Two-photon Rabi model with a Kerr term: can a converged truncation be trusted?

A doublet (σz = ±1, σ₊ = σ₋† = |↑⟩⟨↓|) couples to an untruncated oscillator a. In units of a's quantum,
H = a†a + 10σz + 0.0001a†²a² + 0.48(a² + a†²)(σ₊ + σ₋).
Among the states that H connects to |1,↓⟩ (one quantum), the lowest level seems to settle when a few are kept. Is that plateau the sector's ground energy?

Bounds are rounded outwards (lower ones down, upper ones up). Gaps and percentages come from the printed numbers, and the percentage for the plateau is rounded up.

a²σ₊ annihilates |1,↓⟩, and a†²σ₊ and a†²σ₋ alternately generate |1,↓⟩, |3,↑⟩, |5,↓⟩, |7,↑⟩, |9,↓⟩, …. In this chain d(n) = ⟨n|H|n⟩ and β(n) = ⟨n−1|H|n⟩², counting sites from 0.
|4j+1,↓⟩: d(2j) = (4j+1) − 10 + 0.0001(4j+1)(4j) = 0.0016j² + 4.0004j − 9, β(2j) = 0.2304(4j+1)(4j).
|4j+3,↑⟩: d(2j+1) = (4j+3) + 10 + 0.0001(4j+3)(4j+2) = 0.0016j² + 4.002j + 13.0006, β(2j+1) = 0.2304(4j+3)(4j+2).
Thus d = −9, 13.0006, −4.998, 17.0042, −0.9928, 21.011, 3.0156, 25.021, … and β = 0, 1.3824, 4.608, 9.6768, 16.5888, 25.344, 35.9424, 48.384, ….

Cut after sites 1, 2, 3, 4, 6 and 8, the chain gives the upper bounds −9.06265620, −9.06603641, −9.06639561, −9.06642991, −9.06643489 and −9.06643499.

Further along, a flat wave of alternating sign has about this energy:
n | (d(n) + d(n+1))/2 | β(n+1) | β(n+2) | mean d minus both √β
2 | 6.0031 | 9.6768 | 16.5888 | −1.18
4 | 10.0091 | 25.344 | 35.9424 | −1.02
10 | 22.0463 | 116.5824 | 138.24 | −0.509
20 | 42.1723 | 416.1024 | 456.192 | 0.415
40 | 82.6643 | 1568.1024 | 1645.056 | 2.51
100 | 206.0603 | 9447.7824 | 9635.328 | 10.7
200 | 418.1203 | 37326.1824 | 37698.048 | 30.8
400 | 866.2403 | 148378.9824 | 149119.488 | 94.9

For any weight q > 0, a link can lower the energy by at most qψ(n)² + (β/q)ψ(n−1)², by a completed square. So H ≥ diag R, with R(n) = d(n) − q(n) − β(n+1)/q(n+1) and q(0) = 0. The weights q(2j) = 0.48(4j+1) and q(2j+1) = 0.6(4j+3) give, for n ≥ 1,
R(2j) = 0.0016j² + 4.0004j − 9 − 0.48(4j+1) − 0.384(4j+2) = 0.0016j² + 0.5444j − 10.248,
R(2j+1) = 0.0016j² + 4.002j + 13.0006 − 0.6(4j+3) − 0.48(4j+4) = 0.0016j² − 0.318j + 9.2806.
So the lowest energy is E ≥ R(0) = −9.768.

Now keep up to 7 sites exact. For the tail, q(2j) = 0.5(4j+1) and q(2j+1) = 0.6(4j+3) give, for n ≥ 1,
R(2j) = 0.0016j² + 4.0004j − 9 − 0.5(4j+1) − 0.384(4j+2) = 0.0016j² + 0.4644j − 10.268,
R(2j+1) = 0.0016j² + 4.002j + 13.0006 − 0.6(4j+3) − 0.4608(4j+4) = 0.0016j² − 0.2412j + 9.3574.
Beyond site 6, R(n) ≥ R(8) = −8.3848 ≥ x = −9.06645, so there the pivots of H − x, eliminated inwards by p(n) = d(n) − x − β(n+1)/p(n+1), are at least q(n). From q(7) = 9, rounding down:
p(6): 12.08205 − 48.384/9 → 6.70605
p(5): 30.07745 − 35.9424/6.70605 → 24.71775
p(4): 8.07365 − 25.344/24.71775 → 7.04831
p(3): 26.07065 − 16.5888/7.04831 → 23.71706
p(2): 4.06845 − 9.6768/23.71706 → 3.66043
p(1): 22.06705 − 4.608/3.66043 → 20.80818
p(0): 0.06645 − 1.3824/20.80818 → 0.00001
All are positive, so E ≥ −9.06645. Each row below is a separate certificate, whose pivots keep more digits than the worked ones. With S = d(0) − E ≈ 0.0664:
last site kept | lower (pivots) | upper (chain cut there) | gap/S | time
1 | −9.81 (tail) | −9.06 | 11 | 3 ms
2 | −9.34 (tail) | −9.06 | 4.2 | 5 ms
3 | −9.34 (tail) | −9.06 | 4.2 | 3 ms
4 | −9.066468 | −9.066429 | 5.9e-4 | 3 ms
5 | −9.0664356 | −9.0664343 | 2.0e-5 | 6 ms
6 | −9.06643546 | −9.06643489 | 8.6e-6 | 4 ms
(tail): set by the least R further out.

So the plateau is the lowest level, to within 0.0008% of S. The last trial state peaks on site 0, |1,↓⟩, with ⟨a†a⟩ ≈ 1.01 and ⟨σz⟩ ≈ −0.994 (uncertified). The first bound is short by 1057% of S.